Hydrogen in a spherical cavity: hypervirial bounds

In atomic units, H = −½∇² − 1/r acts in the 3D continuum region r < 5, with ψ = 0 at r = 5. Use moments of the density to locate E, the second level with ℓ = 0, and its force on the wall at r = R = 5, meaning −∂E/∂R at fixed potential. Levels are counted within that sector.

Bounds, including intermediate ones, are rounded outwards (lower ones down, upper ones up). Gaps come from the printed numbers.

With r = 5x and e = 50E, u = r × (radial function) obeys −u″ + Qu = eu, where Q = −10/x. Let ∫u² dx = 1 and w = u′(1)². For g(0) = 0, the commutator with g∂ + ∂g gives ⟨Dg⟩ = g(1)w, where Dg = ½g‴ + 2(e − Q)g′ − Q′g. So
  g = x: w = 2e + 10⟨1/x⟩
  g = x²: w = 4e⟨x⟩ + 30
  g = x³: w = 6e⟨x²⟩ + 3 + 50⟨x⟩
  g = x⁴: w = 8e⟨x³⟩ + 12⟨x⟩ + 70⟨x²⟩
  g = x⁵: w = 10e⟨x⁴⟩ + 30⟨x²⟩ + 90⟨x³⟩
  g = x⁶: w = 12e⟨x⁵⟩ + 60⟨x³⟩ + 110⟨x⁴⟩
  g = x⁷: w = 14e⟨x⁶⟩ + 105⟨x⁴⟩ + 130⟨x⁵⟩
  g = x⁸: w = 16e⟨x⁷⟩ + 168⟨x⁵⟩ + 150⟨x⁶⟩
If Dg > 0 inside and g(1) ≤ 0, the two sides have opposite signs, so no level has that e. Dg is linear in e, so checking two energies excludes all between. The windows below are placed knowing the levels, from local-energy bounds.

g = x − 64x² + 543x³ − 2045x⁴ + 4406x⁵ − 5862x⁶ + 4789x⁷ − 2209x⁸ + 441x⁹ has g(1) = 0 and
  x·Dg = e(2x − 256x² + 3258x³ − 16360x⁴ + 44060x⁵ − 70344x⁶ + 67046x⁷ − 35344x⁸ + 7938x⁹) + 10 − 291x + 2610x² − 10970x³ + 44820x⁴ − 141975x⁵ + 251458x⁶ − 220218x⁷ + 74970x⁸.
At e = −15 that is 10 − 321x + 6450x² − 59840x³ + 290220x⁴ − 802875x⁵ + 1306618x⁶ − 1225908x⁷ + 605130x⁸ − 119070x⁹, which stays above 0.081 on 0 < x < 1, coming closest near x = 0.29.
At e = −13 that is 10 − 317x + 5938x² − 53324x³ + 257500x⁴ − 714755x⁵ + 1165930x⁶ − 1091816x⁷ + 534442x⁸ − 103194x⁹, which stays above 1 on 0 < x < 1, coming closest near x = 0.80.
This excludes −15 ≤ e ≤ −13.

g = x − 31x² + 211x³ − 611x⁴ + 932x⁵ − 796x⁶ + 363x⁷ − 69x⁸ has g(1) = 0 and
  x·Dg = e(2x − 124x² + 1266x³ − 4888x⁴ + 9320x⁵ − 9552x⁶ + 5082x⁷ − 1104x⁸) + 10 − 297x + 3218x² − 14810x³ + 36120x⁴ − 49445x⁵ + 35598x⁶ − 10350x⁷.
At e = −7 that is 10 − 311x + 4086x² − 23672x³ + 70336x⁴ − 114685x⁵ + 102462x⁶ − 45924x⁷ + 7728x⁸, which stays above 0.083 on 0 < x < 1, coming closest near x = 0.40.
At e = −3 that is 10 − 303x + 3590x² − 18608x³ + 50784x⁴ − 77405x⁵ + 64254x⁶ − 25596x⁷ + 3312x⁸, which stays above 0.33 on 0 < x < 1, coming closest near x = 0.66.
This excludes −7 ≤ e ≤ −3.

g = −6x² + 76x³ − 374x⁴ + 945x⁵ − 1344x⁶ + 1089x⁷ − 470x⁸ + 84x⁹ has g(1) = 0 and
  x·Dg = e(−24x² + 456x³ − 2992x⁴ + 9450x⁵ − 16128x⁶ + 15246x⁷ − 7520x⁸ + 1512x⁹) + 48x − 688x² + 2170x³ + 4410x⁴ − 33495x⁵ + 62610x⁶ − 49332x⁷ + 14280x⁸.
At e = 21 that is 48x − 1192x² + 11746x³ − 58422x⁴ + 164955x⁵ − 276078x⁶ + 270834x⁷ − 143640x⁸ + 31752x⁹, which stays above 0.073x on 0 < x < 1, coming closest near x = 0.71.
At e = 25 that is 48x − 1288x² + 13570x³ − 70390x⁴ + 202755x⁵ − 340590x⁶ + 331818x⁷ − 173720x⁸ + 37800x⁹, which stays above 0.59x on 0 < x < 1, coming closest near x = 0.76.
This excludes 21 ≤ e ≤ 25.

Local-energy bounds show that the second level is the only one between e = −3 and 21, with the next Δ ≈ 45.6 higher. For each degree of g, linear programs extend chains of excluded windows inwards from those two values until the steps become small, each aimed part of the way to the known level and checked exactly. On what is left, any g with g(1) = 1 puts w between the extremes of Dg.
degree | new windows | e ≥ | e ≤ | gap/Δ | w ≥ | w ≤ | seconds
4 | 0 | −3 | 21 | 0.53 | – | – | 0.05
6 | 0 | −3 | 21 | 0.53 | – | – | 0.07
8 | 3 | 3 | 21 | 0.39 | 37 | 76 | 0.2
10 | 18 | 5.7 | 9.0 | 0.072 | 42.6 | 49.6 | 0.5
12 | 34 | 6.6 | 7.7 | 0.024 | 44.4 | 46.9 | 1
14 | 9 | 6.63 | 7.49 | 0.019 | 44.5 | 46.4 | 0.5
16 | 2 | 6.65 | 7.47 | 0.018 | 44.5 | 46.4 | 0.4
The best of these give 0.133 ≤ E ≤ 0.150, and the force w/(2R³) = w/250 lies between 0.1780 and 0.1856.

The eigenfunction has e ≈ 7.06, ⟨1/x⟩ ≈ 3.134, ⟨x⟩ ≈ 0.5474 and ⟨x²⟩ ≈ 0.3562 (uncertified), so the first relation reads w ≈ 14.12 + 31.34 ≈ 45.5.